Free energy of the three-state Potts model with couplings of both signs on the triakis triangular lattice with two types of bond

The infinite triakis triangular lattice has sites A, B and C in each cell (x,y). With a bare letter meaning cell 0, the bonds of type 1 are the translates of A–B, A–B(−1,0), A–B(0,−1), B–C, B–C(−1,0) and B–C(0,−1); those of type 2 are the translates of B–B(1,0), B–B(0,1) and B–B(1,−1). Each site has one of the colours a, b, c, and δᵢⱼ is 1 for equal colours and 0 otherwise. The Boltzmann weight has a factor (4/3)^δᵢⱼ for each bond of type 1 and (4/5)^δᵢⱼ for each bond of type 2. Z sums these weights on a box of N sites with free boundaries. Bound p = lim (ln Z)/N, which is −βf per site.

Bounds are rounded outwards (lower ones down, upper ones up). Gaps and percentages come from the printed numbers.

The best product state found is uniform. By Gibbs–Bogoliubov, p is at least any state's entropy plus its mean log weight, here ln 3 + (2/3) ln(4/3) + (1/3) ln(4/5), so p ≥ 1.2160.

Order the sites by y, then x, then letter, and write the weight as a product of one factor W per site, which depends on that site and on a few earlier ones, its shield. Summing over the last site turns its W into a number R(shield), and so on backwards, so each site multiplies Z by between min R and max R. Moving a positive factor from some sites in one W to their translates in another leaves p unchanged, and can make R more even. Each site is numbered 0, and its shield 1, 2, … is the first k of its list, but always includes those before the semicolon, with which it interacts.
A: B(−1,0), B(0,−1); C(−1,0), B(1,−1), C(0,−1), B(2,−1), C(1,−1), B(3,−1)
B: A, C(−1,0), B(−1,0), B(1,−1), C(0,−1), B(0,−1); B(2,−1), C(1,−1)
C: B; B(2,−1), C(1,−1), B(1,−1), B(3,−1), C(2,−1), B(−1,0), C(−1,0)
Shield states are listed up to permuting the colours.

With nothing moved, only the sites that interact with site 0 matter.
A: W = (4/3)^(δ₀₁ + δ₀₂), so R(aa) = 16/9 + 2 = 34/9, R(ab) = 2×4/3 + 1 = 11/3.
B: W = (4/3)^(δ₀₁ + δ₀₂ + δ₀₅) · (4/5)^(δ₀₃ + δ₀₄ + δ₀₆). The 122 sums run from R(ababcc) = 3×1.0667 ≈ 3.200 to R(aabbab) = 2.370 + 0.512 + 1 = 3.882.
C: W = (4/3)^δ₀₁, and R = 4/3 + 2 = 10/3 always.
Hence, rounding outwards, 11/3 × 3.200 × 10/3 ≤ e^(3p) ≤ 34/9 × 3.883 × 10/3, and 1.222 ≤ p ≤ 1.297.

At k = 1, move factors from 1,2 of A to 0,4 of B; 3,6 of B to 0,4 of B; 4,5 of B to 0,2 of B and 5,6 of B to 0,1 of C.
A: W = (4/3)^(δ₀₁ + δ₀₂) · (30/31)^δ₁₂, so R(aa) = 160/93 + 2×30/31 = 340/93, R(ab) = 2×4/3 + 1 = 11/3.
B: W = (4/3)^(δ₀₁ + δ₀₂ + δ₀₅) · (4/5)^(δ₀₃ + δ₀₄ + δ₀₆) · (31/30)^δ₀₄ · (59/58)^(δ₀₄ − δ₃₆) · (14/15)^(δ₀₂ − δ₄₅) · (36/35)^δ₅₆. The 122 sums run from R(aaaaba) = 0.878 + 1.311 + 0.983 = 3.172 to R(aabaac) = 1.9933 + 2×0.8571 ≈ 3.708.
C: W = (4/3)^δ₀₁ · (35/36)^δ₀₁, and R = 35/27 + 2 = 89/27 always.
Hence, rounding outwards, 340/93 × 3.171 × 89/27 ≤ e^(3p) ≤ 11/3 × 3.708 × 89/27, and 1.214 ≤ p ≤ 1.268.

At k = 3, move factors from 1,2 of A to 0,4 of B; 1,2 of B to 0,3 of A; 1,6 of B to 0,2 of A; 3,6 of B to 0,4 of B; 2,3 of B to 0,1 of C; 2,5 of B to 0,3 of C and 5,6 of B to 0,1 of C.
A: W = (4/3)^(δ₀₁ + δ₀₂) · (31/32)^(−δ₀₃ + δ₁₂) · (34/35)^δ₀₂, so R(aaa) = 1.72698 + 2×0.96875 ≈ 3.664, R(aab) = 1.673 + 1 + 0.969 = 3.642, R(aba) = 1.3763 + 1.2952 + 1 ≈ 3.672, R(abb) = 1.333 + 1.337 + 1 = 3.670, R(abc) = 1.3333 + 1.2952 + 1.0323 ≈ 3.661.
B: W = (4/3)^(δ₀₁ + δ₀₂ + δ₀₅) · (4/5)^(δ₀₃ + δ₀₄ + δ₀₆) · (32/31)^(δ₀₄ − δ₁₂ − δ₂₅) · (35/34)^(δ₁₆ + δ₅₆) · (36/35)^(δ₀₄ − δ₃₆) · (33/32)^δ₂₃. The 122 sums run from R(aababb) = 1.464 + 0.827 + 0.970 = 3.261 to R(abbcaa) = 1.554 + 1.166 + 0.928 = 3.648.
C: W = (4/3)^δ₀₁ · (32/33)^δ₀₁ · (32/31)^δ₀₃ · (34/35)^δ₀₁, so R(aaa) = R(aba) = 1.297 + 2 = 3.297, R(aab) = R(abb) = R(abc) = 1.256 + 1.032 + 1 = 3.288.
Hence, rounding outwards, 3.641 × 3.260 × 3.288 ≤ e^(3p) ≤ 3.672 × 3.649 × 3.297, and 1.221 ≤ p ≤ 1.263.

Next, arbitrary moved factors are optimized for each side separately, the lower one by a local search. The upper bound is then the Markov entropy decomposition, which replaces the entropy per site by that of a site given its shield. Gaps are relative to Δ = p − 1.2160, the gain over uniformly random states, which is 0.0216 at the midpoint of the best bounds.
k | shield states | p ≥ | p ≤ | gap/Δ | time
1 | 125 | 1.225 | 1.256 | 144% | 0.1 s
2 | 126 | 1.226 | 1.255 | 134% | 0.1 s
3 | 132 | 1.227 | 1.247 | 93% | 0.2 s
4 | 150 | 1.232 | 1.246 | 65% | 0.1 s
5 | 204 | 1.2345 | 1.2400 | 25% | 0.1 s
6 | 366 | 1.2345 | 1.2400 | 25% | 0.2 s
7 | 1,095 | 1.2346 | 1.2394 | 22% | 1 s
8 | 3,282 | 1.23727 | 1.23785 | 2.7% | 8 s

Adding B(3,−1) for A, C(1,−1) for B and C(−1,0) for C at k = 8 divides the gap by 8.3, while adding B(2,−1) for A and C(2,−1) for C at k = 6 doesn't change it to the digits shown. The Bethe approximation, 1.2403, lies 11% of Δ above the best upper bound. At k = 6, the upper bound is 1.297 with nothing moved, no better with one-site factors, 1.2410 with pairs and 1.2400 with triples, as with all factors.

The local distribution that attains the k = 8 upper bound has, uncertified, ⟨δᵢⱼ⟩ = 0.392 on type 1 and ⟨δᵢⱼ⟩ = 0.298 on type 2, against 0.333 and 0.333 in the product state. With the weight (4/5)^(δᵢⱼ) changed to w^(δᵢⱼ), w = 8/11 gives p ≤ 1.21031 and w = 22/25 gives p ≤ 1.26711. As p is convex in ln w, with slope ⟨δᵢⱼ⟩ on type 2, chords to p ≥ 1.23727 prove 0.282 ≤ ⟨δᵢⱼ⟩ ≤ 0.314, averaged over bonds of type 2.